Critical couplings of the finite-range well r²(1 − r⁴)² in four dimensions, from Birman–Schwinger traces

In the continuum in four dimensions, H = −∇² − g v(r) (ħ = 1, mass ½), with v(r) = r²(1 − r⁴)² for r < 1 and v = 0 beyond. Bound states with ℓ = 0 appear at couplings g₁ < g₂ < …. Bound the first two from the sums Tₙ = Σⱼ gⱼ⁻ⁿ, then repeat for ℓ = 1 and for ℓ = 2.

Bounds are rounded outwards (lower ones down, upper ones up). Percentages come from the printed numbers.

At zero energy the radial function is f, with f″ + 3f′/r = −g v f and f(0) = 1. It joins 1/r² at r = 1 when the Jost function D(g) = f(1) + f′(1)/2 vanishes. In f = Σ(−g)ⁿfₙ, with f₀ = 1, the step from v fₙ to fₙ₊₁ turns r^p into r^(p+2)/((p + 2)(p + 4)). With D = Σ(−g)ⁿdₙ, so that dₙ₊₁ = ∫₀¹ r v fₙ dr/2:

v f₀ = r² − 2r⁶ + r¹⁰
f₁ = r⁴/24 − r⁸/40 + r¹²/168
d₁ = 1/8 − 1/8 + 1/24 = 1/24 ≈ 0.04166667
v f₁ = r⁶/24 − 13r¹⁰/120 + 41r¹⁴/420 − 31r¹⁸/840 + r²²/168
f₂ = r⁸/1920 − 13r¹²/20160 + 41r¹⁶/120960 − 31r²⁰/369600 + r²⁴/104832
d₂ = 1/384 − 13/2880 + 41/13440 − 31/33600 + 1/8064 = 23/67200 ≈ 0.0003422619
d₃ = 631/538137600, d₄ ≈ 2.194854×10⁻⁹, d₅ ≈ 2.586196×10⁻¹²

Decimals are shown rounded, and later steps use unrounded values. D is the determinant Π(1 − g/gⱼ) of a positive kernel, so T₁ = d₁, T₂ = d₁T₁ − 2d₂, and so on by Newton's identities:

T₂ = 1/576 − 23/33600 = 53/50400 ≈ 0.001051587
T₃ = 53/1209600 − 23/1612800 + 631/179379200 = 8009/242161920 ≈ 0.00003307291
T₄ ≈ 1.378038×10⁻⁶ − 3.599183×10⁻⁷ + 4.885677×10⁻⁸ − 8.779417×10⁻⁹ ≈ 1.058197×10⁻⁶
T₅ ≈ 3.392648×10⁻⁸

Positivity means Tₙ^(−1/n) < g₁ < Tₙ₋₁/Tₙ. By Bonferroni's inequalities, the first zero of D cut off at order n is a lower bound for odd n and an upper one for even n. A validated node count gives 31.1814506 < g₁ < 31.1814507, and brackets give each printed bound's relative error, from the middle of that interval.

n | Tₙ^(−1/n) | Tₙ₋₁/Tₙ | zero at order n
1 | 24.0 (23%) | none | 24.0 (23%)
2 | 30.83 (1.1%) | 39.7 (27%) | 32.9 (5.5%)
3 | 31.153 (0.091%) | 31.80 (2.0%) | 31.097 (0.27%)
4 | 31.1787 (0.0088%) | 31.255 (0.24%) | 31.1847 (0.010%)
5 | 31.18115 (0.00096%) | 31.1909 (0.030%) | 31.181370 (0.00026%)

Four traces also define a 2×2 Ritz problem, (T₁ − gT₂)(T₃ − gT₄) = (T₂ − gT₃)², or g² − 490.9296g + 14349.77 = 0. Its roots G₁ ≈ 31.2145 and G₂ ≈ 459.72 give g₁ ≤ 31.215, 2.2 times closer than T₃/T₄, and g₂ ≤ 460. Taking G₂⁻⁴ ≈ 2.24×10⁻¹¹ out of T₄ raises that trace's bound from 31.17872 to g₁ ≥ 31.17889, which removes 6.2% of its error. Taking G₁⁻² ≈ 0.0010263 out of T₂ gives g₂ ≥ 198, which is 14% below the node count's g₂ ≈ 229.29.

For ℓ = 1, the divisor is (p + 2)(p + 6) and D = f(1) + f′(1)/4:
v f₀ = r² − 2r⁶ + r¹⁰
f₁ = r⁴/32 − r⁸/48 + r¹²/192
d₁ = 1/16 − 1/16 + 1/48 = 1/48 ≈ 0.02083333
v f₁ = r⁶/32 − r¹⁰/12 + 5r¹⁴/64 − r¹⁸/32 + r²²/192
f₂ = r⁸/3072 − r¹²/2304 + r¹⁶/4096 − r²⁰/15360 + r²⁴/129024
d₂ = 1/1024 − 1/576 + 5/4096 − 1/2560 + 1/18432 = 23/184320 ≈ 0.0001247830
d₃ = 227/650280960, d₄ ≈ 5.632930×10⁻¹⁰
T₂ = 1/2304 − 23/92160 = 17/92160 ≈ 0.0001844618
T₃ = 17/4423680 − 23/8847360 + 227/216760320 = 331/144506880 ≈ 2.290548×10⁻⁶
T₄ ≈ 4.7719758×10⁻⁸ − 2.3017695×10⁻⁸ + 7.272498×10⁻⁹ − 2.253172×10⁻⁹ ≈ 2.972139×10⁻⁸
Then g² − 833.9100g + 58060.86 = 0, so 76.162 ≤ g₁ ≤ 76.68 and, from T₂, 263 ≤ g₂ ≤ 758.

For ℓ = 2, the divisor is (p + 2)(p + 8) and D = f(1) + f′(1)/6:
v f₀ = r² − 2r⁶ + r¹⁰
f₁ = r⁴/40 − r⁸/56 + r¹²/216
d₁ = 1/24 − 1/24 + 1/72 = 1/72 ≈ 0.01388889
v f₁ = r⁶/40 − 19r¹⁰/280 + 247r¹⁴/3780 − 41r¹⁸/1512 + r²²/216
f₂ = r⁸/4480 − 19r¹²/60480 + 247r¹⁶/1330560 − 41r²⁰/786240 + r²⁴/155520
d₂ = 1/1920 − 19/20160 + 247/362880 − 41/181440 + 1/31104 = 71/1088640 ≈ 0.00006521899
d₃ ≈ 1.536528×10⁻⁷, d₄ ≈ 2.172957×10⁻¹⁰
T₂ = 1/5184 − 71/544320 = 17/272160 ≈ 0.00006246326
T₃ = 17/19595520 − 71/78382080 + 36167/78460462080 = 8291/19615115520 ≈ 4.226842×10⁻⁷
T₄ ≈ 5.870614×10⁻⁹ − 4.073790×10⁻⁹ + 2.134066×10⁻⁹ − 8.691829×10⁻¹⁰ ≈ 3.061707×10⁻⁹
Then g² − 1281.288g + 156486.9 = 0, so 134.44 ≤ g₁ ≤ 136.8 and, from T₂, 333 ≤ g₂ ≤ 1145.

In these two cases node counts give g₁ ≈ 76.221 and 134.77, and g₂ ≈ 324.14 and 431.76, so g₂/g₁ goes from 7.35 to 4.25 and 3.20. Bargmann's 1/T₁ now falls short of g₁ by 37% and 47%, and T₂^(−1/2) by 3.4% and 6.1%. Since 136.8 < 198, the first ℓ = 2 level binds before the second ℓ = 0 level.